Three-index conditions on a few orbitals: carbonyl selenide (OCSe) with C–Se at 2.1 Å, (8e, 8o)

The model geometry is linear, with these bond lengths in Å: C–O 1.15; C–Se 1.71. From there C–Se is set to 2.1 Å, the pieces moving rigidly. H is the Coulomb Hamiltonian of 8 electrons in the 8 natural orbitals of a ¹A₁ CASSCF/cc-pVDZ solution, with 20 inner orbitals (11 a₁, 1 a₂, 4 b₁, 4 b₂) kept full. This finite model is defined by its integrals in double precision, and its lower bounds say nothing about the continuum.

Orbitals (C2v labels; main atomic weights):
1 (a₁): σ(C–O); O 2p 56%, C 2s 34%
2 (a₁): σ(C–Se); C 2p 40%, C 2s 23%, Se 4p 23%
3 (b₁), 4 (b₂): π(C–O); O 2p 72%, C 2p 27%
5 (b₁), 6 (b₂): π*(C–O); C 2p 63%, O 2p 25%
7 (a₁): σ*(C–O, C–Se); Se 4p 43%, C 2s 30%, non-valence 13%
8 (a₁): σ*(C–O, C–Se); C 2p 39%, Se 4p 20%, O 2s 12%, non-valence 14%

The determinant Φ with occupations |22220000⟩ lies at −2512.5202 hartree. E is H's lowest singlet eigenvalue, in millihartree (mEh) from there, and −E will be called the correlation energy. On which orbitals must T1 and T2′ be imposed to mend the DQG lower bound?

Energy bounds are rounded outwards (lower ones down, upper ones up). The gaps and percentages that follow come from the printed numbers.

⟨H⟩ is linear in the one- and two-electron density matrices (the moments), so its minimum under conditions that every state obeys is a lower bound, here certified in interval arithmetic. The minimizing moments are called the optimum. With annihilators a, occupations n = a†a and their total N, ⟨B†B⟩ ≥ 0 for any linear combination B of monomials aa (D), a†a† (Q) or a†a (G). For aaa (T1) or a†aa (T2), the three-electron terms cancel in ⟨B†B + BB†⟩ ≥ 0. T2′ is ⟨B†B + CC†⟩ ≥ 0, where C is of type a†aa and B adds single annihilators to it. The moments are spin-invariant, and obey the sum rules ⟨X(N − 8)⟩ = ⟨XS_z⟩ = 0 for X = 1 or a†a.

Full CI (492 ¹A₁ functions) gives a state Ψ with the leading weights |22220000⟩ 0.930, |22111100⟩ 0.015, |22022000⟩ 0.011, |22200200⟩ 0.011, |12121010⟩ 0.0036, |12210110⟩ 0.0036 and occupations 1.980, 1.973, 1.951, 1.951, 0.050, 0.050, 0.025, 0.020. Ψ proves E ≤ −152.292 and is numerically exact, so a lower bound's gap to that is its own slack. DQG gives E ≥ −167.21 in 0.09 s, a gap of 14.918 mEh, or 9.8% of the correlation energy.

Restricted to k orbitals, T1 and T2′ are matrices with one row for each operator, or k(2k² − k + 1) spin-adapted rows. The DQG optimum, with (uncertified) occupations 1.974, 1.968, 1.944, 1.944, 0.057, 0.057, 0.032, 0.024, violates them by over 10⁻⁵ on 6 of the 28 pairs, 34 of the 56 triples and 66 of the 70 quadruples of orbitals. An eigenvalue is the least value of a condition's mean square over B with coefficients of norm 1. Each line below adds the conditions on one of the most violated sets to DQG, or on all sets of a size at once, as separate matrices.
orbitals | rows | lowest eigenvalue | E ≥ | DQG gap closed
{2,8} | 14 | −0.0013 | −167.05 | 1.1%
{7,8} | 14 | −0.0012 | −167.19 | 0.1%
{1,2,8} | 48 | −0.0038 | −166.69 | 3.5%
{1,7,8} | 48 | −0.0036 | −167.00 | 1.4%
{2,7,8} | 48 | −0.0030 | −166.53 | 4.6%
{1,2,7,8} | 116 | −0.0079 | −163.04 | 28%
{2,3,5,8} | 116 | −0.0042 | −166.81 | 2.7%
{2,4,6,8} | 116 | −0.0042 | −166.81 | 2.7%
{2,3,7,8} | 116 | −0.0041 | −166.45 | 5.1%
all pairs | 392 | – | −167.02 | 1.3%
all triples | 2688 | – | −165.94 | 8.5%
all quadruples | 8120 | – | −162.15 | 34%

Now grow the best of those quadruples, 1 [σ(C–O)], 2 [σ(C–Se)] and 7, 8 [σ*(C–O, C–Se)], by adding each time the orbital that exposes the lowest eigenvalue. The DQG optimum violates T1 on the set. Take B₁ = a₈↓a₈↑a₂↑ and B₂ = a₇↓a₇↑a₂↑ (braces are anticommutators).
rounded mean of | Ψ | DQG
{B₁†, B₁} = n₂↑n₈↑n₈↓ + (1−n₂↑)(1−n₈↑)(1−n₈↓) = 1 − n₂↑ − n₈↑ − n₈↓ + n₂↑n₈↑ + n₂↑n₈↓ + n₈↑n₈↓ | 0.0056 | 0.0040
{B₂†, B₂} = n₂↑n₇↑n₇↓ + (1−n₂↑)(1−n₇↑)(1−n₇↓) | 0.0066 | 0.0012
{B₁†, B₂} = [n₂↑ + (1−n₂↑)]a†₈↑a†₈↓a₇↓a₇↑ = a†₈↑a†₈↓a₇↓a₇↑ | 0.0036 | 0.0044
In the last column the cross term's size exceeds the Cauchy–Schwarz limit √(0.0040×0.0012) = 0.0022. For B = B₁ − B₂, ⟨B†B + BB†⟩ = 0.0040 + 0.0012 − 2×0.0044 = −0.0036, against 0.0050 in Ψ.
The DQG optimum violates T2′ on the set. For B = a†₂↓a₈↑a₂↑, {B†, B} = n₂↑(1−n₂↓)n₈↑ + (1−n₂↑)n₂↓(1−n₈↑) = n₂↓ − n₂↑n₂↓ + n₂↑n₈↑ − n₂↓n₈↑ has the mean 0.0019 in Ψ, but −0.0013 in that optimum. With 116 rows on {1,2,7,8} (0.1 s), E ≥ −163.04: 28% of the DQG gap is closed.

Adding orbital 3, 4, 5 or 6 would expose an eigenvalue of −0.0037, −0.0037, −0.0043 or −0.0043, so 5 [π*(C–O)] is next. The previous optimum violates T1 on the enlarged set. Take B₁ = a₇↑a₅↑a₁↓, B₂ = a₈↑a₅↑a₂↓ and B₃ = a₇↑a₅↑a₂↓.
rounded mean of | Ψ | optimum
{B₁†, B₁} = n₁↓n₅↑n₇↑ + (1−n₁↓)(1−n₅↑)(1−n₇↑) = 1 − n₁↓ − n₅↑ − n₇↑ + n₁↓n₅↑ + n₁↓n₇↑ + n₅↑n₇↑ | 0.0058 | 0.0068
{B₂†, B₂} = n₂↓n₅↑n₈↑ + (1−n₂↓)(1−n₅↑)(1−n₈↑) | 0.0089 | 0.0059
{B₃†, B₃} = n₂↓n₅↑n₇↑ + (1−n₂↓)(1−n₅↑)(1−n₇↑) | 0.0067 | 0.0048
{B₁†, B₂} = [n₅↑ + (1−n₅↑)]a†₁↓a†₇↑a₈↑a₂↓ = a†₁↓a†₇↑a₈↑a₂↓ | −0.0019 | −0.0029
{B₁†, B₃} = [n₅↑n₇↑ − (1−n₅↑)(1−n₇↑)]a†₁↓a₂↓ = −(1 − n₅↑ − n₇↑)a†₁↓a₂↓ | 0.0011 | 0.0040
{B₂†, B₃} = [n₂↓n₅↑ − (1−n₂↓)(1−n₅↑)]a†₈↑a₇↑ = −(1 − n₂↓ − n₅↑)a†₈↑a₇↑ | 0.0045 | 0.0041
For B = B₁ + B₂ − B₃, the last column gives ⟨B†B + BB†⟩ = 0.0068 + 0.0059 + 0.0048 − 2×0.0029 − 2×0.0040 − 2×0.0041 = −0.0045, against 0.0064 in Ψ.
The previous optimum violates T2′ on the enlarged set. Take B₁ = a†₁↓a₅↓a₂↑, B₂ = a†₂↓a₅↓a₁↑, B₃ = a†₁↓a₅↓a₁↑ and B₄ = a†₂↓a₅↓a₂↑.
rounded mean of | Ψ | optimum
{B₁†, B₁} = (1−n₁↓)n₂↑n₅↓ + n₁↓(1−n₂↑)(1−n₅↓) = n₁↓ − n₁↓n₂↑ − n₁↓n₅↓ + n₂↑n₅↓ | 0.01217 | 0.01000
{B₂†, B₂} = n₁↑(1−n₂↓)n₅↓ + (1−n₁↑)n₂↓(1−n₅↓) | 0.00709 | 0.00875
{B₃†, B₃} = n₁↑(1−n₁↓)n₅↓ + (1−n₁↑)n₁↓(1−n₅↓) | 0.00640 | 0.00515
{B₄†, B₄} = n₂↑(1−n₂↓)n₅↓ + (1−n₂↑)n₂↓(1−n₅↓) | 0.00458 | 0.00356
{B₁†, B₂} = −[n₅↓ + (1−n₅↓)]a†₂↑a†₂↓a₁↓a₁↑ = −a†₂↑a†₂↓a₁↓a₁↑ | −0.00230 | −0.00299
{B₁†, B₃} = [(1−n₁↓)n₅↓ − n₁↓(1−n₅↓)]a†₂↑a₁↑ = −(n₁↓ − n₅↓)a†₂↑a₁↑ | −0.00054 | 0.00289
{B₁†, B₄} = −[n₂↑n₅↓ − (1−n₂↑)(1−n₅↓)]a†₂↓a₁↓ = (1 − n₂↑ − n₅↓)a†₂↓a₁↓ | 0.00251 | 0.00039
{B₂†, B₃} = −[n₁↑n₅↓ − (1−n₁↑)(1−n₅↓)]a†₁↓a₂↓ = (1 − n₁↑ − n₅↓)a†₁↓a₂↓ | 0.00003 | −0.00197
{B₂†, B₄} = [(1−n₂↓)n₅↓ − n₂↓(1−n₅↓)]a†₁↑a₂↑ = −(n₂↓ − n₅↓)a†₁↑a₂↑ | 0.00194 | 0.00525
{B₃†, B₄} = [n₅↓ + (1−n₅↓)]a†₁↑a†₂↓a₂↑a₁↓ = a†₁↑a†₂↓a₂↑a₁↓ | −0.00146 | −0.00185
For B = B₁ + 2B₂ − B₃ − 3B₄, the last column gives ⟨B†B + BB†⟩ = 0.01000 + 4×0.00875 + 0.00515 + 9×0.00356 − 4×0.00299 − 2×0.00289 − 6×0.00039 + 4×0.00197 − 12×0.00525 − 6×0.00185 = −0.00411, against 0.03281 in Ψ. With 230 rows on {1,2,5,7,8} (0.2 s), E ≥ −162.69: 30% of the DQG gap is closed.

Adding orbital 3, 4 or 6 would expose an eigenvalue of −0.0058, −0.0068 or −0.0064, so 4 [π(C–O)] is next. The previous optimum violates T1 on the enlarged set. Take B₁ = a₈↑a₄↑a₁↑, B₂ = a₈↑a₄↑a₂↑, B₃ = a₇↑a₄↑a₂↑ and B₄ = a₇↑a₄↑a₁↑.
rounded mean of | Ψ | optimum
{B₁†, B₁} = n₁↑n₄↑n₈↑ + (1−n₁↑)(1−n₄↑)(1−n₈↑) = 1 − n₁↑ − n₄↑ − n₈↑ + n₁↑n₄↑ + n₁↑n₈↑ + n₄↑n₈↑ | 0.00672 | 0.00860
{B₂†, B₂} = n₂↑n₄↑n₈↑ + (1−n₂↑)(1−n₄↑)(1−n₈↑) | 0.00281 | 0.00631
{B₃†, B₃} = n₂↑n₄↑n₇↑ + (1−n₂↑)(1−n₄↑)(1−n₇↑) | 0.00593 | 0.00611
{B₄†, B₄} = n₁↑n₄↑n₇↑ + (1−n₁↑)(1−n₄↑)(1−n₇↑) | 0.00630 | 0.00571
{B₁†, B₂} = [n₄↑n₈↑ − (1−n₄↑)(1−n₈↑)]a†₁↑a₂↑ = −(1 − n₄↑ − n₈↑)a†₁↑a₂↑ | −0.00142 | −0.00448
{B₁†, B₃} = [n₄↑ + (1−n₄↑)]a†₁↑a†₈↑a₇↑a₂↑ = a†₁↑a†₈↑a₇↑a₂↑ | −0.00533 | −0.00566
{B₁†, B₄} = [n₁↑n₄↑ − (1−n₁↑)(1−n₄↑)]a†₈↑a₇↑ = −(1 − n₁↑ − n₄↑)a†₈↑a₇↑ | −0.00368 | −0.00351
{B₂†, B₃} = [n₂↑n₄↑ − (1−n₂↑)(1−n₄↑)]a†₈↑a₇↑ = −(1 − n₂↑ − n₄↑)a†₈↑a₇↑ | 0.00249 | 0.00315
{B₂†, B₄} = [n₄↑ + (1−n₄↑)]a†₂↑a†₈↑a₇↑a₁↑ = a†₂↑a†₈↑a₇↑a₁↑ | −0.00172 | −0.00212
{B₃†, B₄} = [n₄↑n₇↑ − (1−n₄↑)(1−n₇↑)]a†₂↑a₁↑ = −(1 − n₄↑ − n₇↑)a†₂↑a₁↑ | 0.00163 | −0.00108
For B = 2B₁ + B₂ + B₃ + 2B₄, the last column gives ⟨B†B + BB†⟩ = 4×0.00860 + 0.00631 + 0.00611 + 4×0.00571 − 4×0.00448 − 4×0.00566 − 8×0.00351 + 2×0.00315 − 4×0.00212 − 4×0.00108 = −0.00548, against 0.00900 in Ψ.
The previous optimum violates T2′ on the enlarged set. Take B₁ = a†₄↓a₇↑a₂↑, B₂ = a†₄↓a₈↑a₁↑ and B₃ = a†₄↓a₈↑a₂↑.
rounded mean of | Ψ | optimum
{B₁†, B₁} = n₂↑(1−n₄↓)n₇↑ + (1−n₂↑)n₄↓(1−n₇↑) = n₄↓ − n₂↑n₄↓ + n₂↑n₇↑ − n₄↓n₇↑ | 0.0081 | 0.0073
{B₂†, B₂} = n₁↑(1−n₄↓)n₈↑ + (1−n₁↑)n₄↓(1−n₈↑) | 0.0064 | 0.0050
{B₃†, B₃} = n₂↑(1−n₄↓)n₈↑ + (1−n₂↑)n₄↓(1−n₈↑) | 0.0071 | 0.0029
{B₁†, B₂} = [(1−n₄↓) + n₄↓]a†₂↑a†₇↑a₈↑a₁↑ = a†₂↑a†₇↑a₈↑a₁↑ | −0.0053 | −0.0057
{B₁†, B₃} = [n₂↑(1−n₄↓) − (1−n₂↑)n₄↓]a†₇↑a₈↑ = (n₂↑ − n₄↓)a†₇↑a₈↑ | 0.0043 | 0.0042
{B₂†, B₃} = [(1−n₄↓)n₈↑ − n₄↓(1−n₈↑)]a†₁↑a₂↑ = −(n₄↓ − n₈↑)a†₁↑a₂↑ | −0.0028 | 0.0002
For B = B₁ + B₂ − B₃, the last column gives ⟨B†B + BB†⟩ = 0.0073 + 0.0050 + 0.0029 − 2×0.0057 − 2×0.0042 − 2×0.0002 = −0.0050, against 0.0080 in Ψ. With 402 rows on {1,2,4,5,7,8} (0.3 s), E ≥ −161.97: 35% of the DQG gap is closed.

Adding orbital 3 or 6 would expose an eigenvalue of −0.0072 or −0.0070, so 3 [π(C–O)] is next. With 644 rows on {1,2,3,4,5,7,8} (0.7 s), E ≥ −159.06: 55% of the DQG gap is closed.

Orbital 6 [π*(C–O)] comes last. With 968 rows on {1,2,3,4,5,6,7,8} (1.5 s), E ≥ −153.095: 95% of the DQG gap is closed, and 0.803 mEh (0.53% of the correlation energy) is left.

Leaving one orbital out loses part of the full gain, from DQG to T1 and T2′ on all orbitals:
orbital | occupation in Ψ | E ≥ | share of the full gain lost
1 [σ(C–O)] | 1.980 | −163.16 | 71%
2 [σ(C–Se)] | 1.973 | −162.55 | 67%
3 [π(C–O)] | 1.951 | −158.92 | 41%
4 [π(C–O)] | 1.951 | −158.92 | 41%
5 [π*(C–O)] | 0.050 | −159.06 | 42%
6 [π*(C–O)] | 0.050 | −159.06 | 42%
7 [σ*(C–O, C–Se)] | 0.025 | −163.52 | 74%
8 [σ*(C–O, C–Se)] | 0.020 | −160.91 | 55%

So 7 of the 8 orbitals, with 67% of the rows, bring 58% of what all 8 gain.